17 particles with the image-screened repulsion 1/r − 1/√(r² + 1) in a periodic 2D cell

17 identical classical particles lie in a periodic cell of area 17, which is a 1 : √2 rectangle. They and their images interact by v(r) = 1/r − 1/√(r² + 1). Enclose e₀, the least value of the energy per particle e.

Bounds, including those on the frustration, are rounded outwards (lower ones down, upper ones up). Gaps come from the printed bounds.

The edges are 3.467, 4.903, and the wave exp(2πik·x) with indices (n₁ n₂) has k² = q/24.042, where q = 2n₁² + n₂². Take Ewald's split v = s + w with s = ∫ exp(−τr²) (1 − exp(−τ)) dτ/√(πτ) over τ > π, and let a hat denote the Fourier transform. Then e = b + ½ Σ s(r) + ½ Σ m ŵ(k). The first sum is over a particle's partners and images, averaged over particles, and the second over k ≠ 0, with m = |Σ exp(2πik·x)|²/289. The constant is b = [ŵ(0) − w(0)]/2 = 1.64042. Both sums are nonnegative, so e₀ ≥ 1.6404.

A Bravais lattice fits if its reciprocal basis has integer indices with determinant ±17. The best found are:
basis | q | first three r (partners) | ½ Σ s | ½ Σ m ŵ | e, at most
(3 −2) (1 5) | 22, 27 | 0.957 (2), 1.06 (2), 1.306 (2) | 0.0250 | 0.0233 | 1.6888
(3 1) (2 −5) | 19, 33 | 0.889 (2), 1.172 (2), 1.257 (2) | 0.0325 | 0.0300 | 1.7030
(1 4) (4 −1) | 18, 33 | 0.865 (2), 1.172 (2), 1.337 (2) | 0.0375 | 0.0344 | 1.7124
(2 −3) (3 4) | 17, 34 | 0.841 (2), 1.189 (2), 1.456 (4) | 0.0436 | 0.0398 | 1.7239
The best of 304 numerical descents is lower by 0.0026. A particle's nearest partners average 0.12 at 0.94, 0.24 at 0.95, 1.29 at 0.97–0.98, 0.59 at 1.02–1.04, 1.18 at 1.06 and 0.24 at 1.09, and its verified energy gives e₀ ≤ 1.6862.

Following Delsarte and Yudin, move a function g(x) = Σ g_k cos(2πk·x)/17 from the first sum to the second. Both stay nonnegative if g lies below s summed over images and g_k ≥ −ŵ(k), and the bound rises by [g₀ − g(0)]/2. Linear programs find g, and Taylor bounds on boxes prove the inequality. Gaps are relative to the 0.0458 between b and the upper bound. Unused waves have g_k = 0, so their ½ Σ m ŵ is dropped, which is listed for the best trial on the same scale. The relaxed (dual) optimum can give an unused wave an impossible m ≤ −0.002, and the first with k² < 5.5 is named.
q up to | waves | lower bound | gap | dropped | violated | seconds
8 | 16 | 1.6445 | 91% | 47% | m(0 3) = −0.72 | 0.1
16 | 32 | 1.6571 | 64% | 45% | m(2 3) = −0.35 | 0.1
25 | 56 | 1.6613 | 54% | 16% | m(1 6) = −0.0095 | 0.2
51 | 116 | 1.6788 | 16% | under 0.1% | m(3 6) = −0.11 | 0.3
76 | 172 | 1.6800 | 14% | under 0.1% | m(4 7) = −0.14 | 0.6
121 | 268 | 1.6800 | 14% | under 0.1% | m(1 11) = −0.12 | 0.6
So 1.6800 ≤ e₀ ≤ 1.6862.

Some waves of the best certificate, with m averaged over those related by symmetry (uncertified; 0 means zero within the solvers' tolerance):
indices | number | q | k | ŵ | ŵ + g_k | m, relaxed | m, trial
(0 1) | 2 | 1 | 0.204 | 1.63 | 1.67 | 0 | 1×10⁻⁵
(1 0) | 2 | 2 | 0.288 | 1.07 | 1.09 | 0 | 9×10⁻⁵
(1 1) | 4 | 3 | 0.353 | 0.764 | 0.777 | 0 | 2×10⁻⁵
(1 2) | 4 | 6 | 0.500 | 0.340 | 0.333 | 0 | 0.0011
(0 4) | 2 | 16 | 0.816 | 0.0446 | 0.0271 | 0 | 0.0058
(2 3) | 4 | 17 | 0.841 | 0.0373 | 0.0155 | 0 | 0.00057
(1 4) | 4 | 18 | 0.865 | 0.0312 | 0.0124 | 0 | 0.0070
(3 0) | 2 | 18 | 0.865 | 0.0312 | 0.00873 | 0 | 0.0096
(3 1) | 4 | 19 | 0.889 | 0.0262 | 0.0044 | 0 | 0.0042
(3 2) | 4 | 22 | 0.957 | 0.0156 | 0 | 0.052 | 0.072
(2 4) | 4 | 24 | 0.999 | 0.0112 | 0 | 0.18 | 0.42
(0 5) | 2 | 25 | 1.020 | 0.00948 | 0 | 0.17 | 0.091
(1 5) | 4 | 27 | 1.060 | 0.00683 | 0 | 0.18 | 0.054
(3 3) | 4 | 27 | 1.060 | 0.00683 | 0 | 0.52 | 0.27
(4 0) | 2 | 32 | 1.154 | 0.00306 | 0 | 0.24 | 0.32
(2 5) | 4 | 33 | 1.172 | 0.00262 | 0 | 0.072 | 0.13
(4 1) | 4 | 33 | 1.172 | 0.00262 | 0 | 0.15 | 0.093
(3 4) | 4 | 34 | 1.189 | 0.00223 | 0.00034 | 0 | 0.018
(0 6) | 2 | 36 | 1.224 | 0.00164 | 0 | 0.32 | 0.16
(4 2) | 4 | 36 | 1.224 | 0.00164 | 0 | 0.037 | 0.037
(1 6) | 4 | 38 | 1.257 | 0.00120 | 0.0013 | 0 | 0.023
Over all waves, and from unrounded values, the trial's ½ Σ (ŵ + g_k) m is 52% of the gap, with 12% from (1 2), and its pairs' s − g is the rest.

The infinite triangular crystal has e = 1.677798. This cell provably frustrates it, by between 0.0022 and 0.0085 per particle.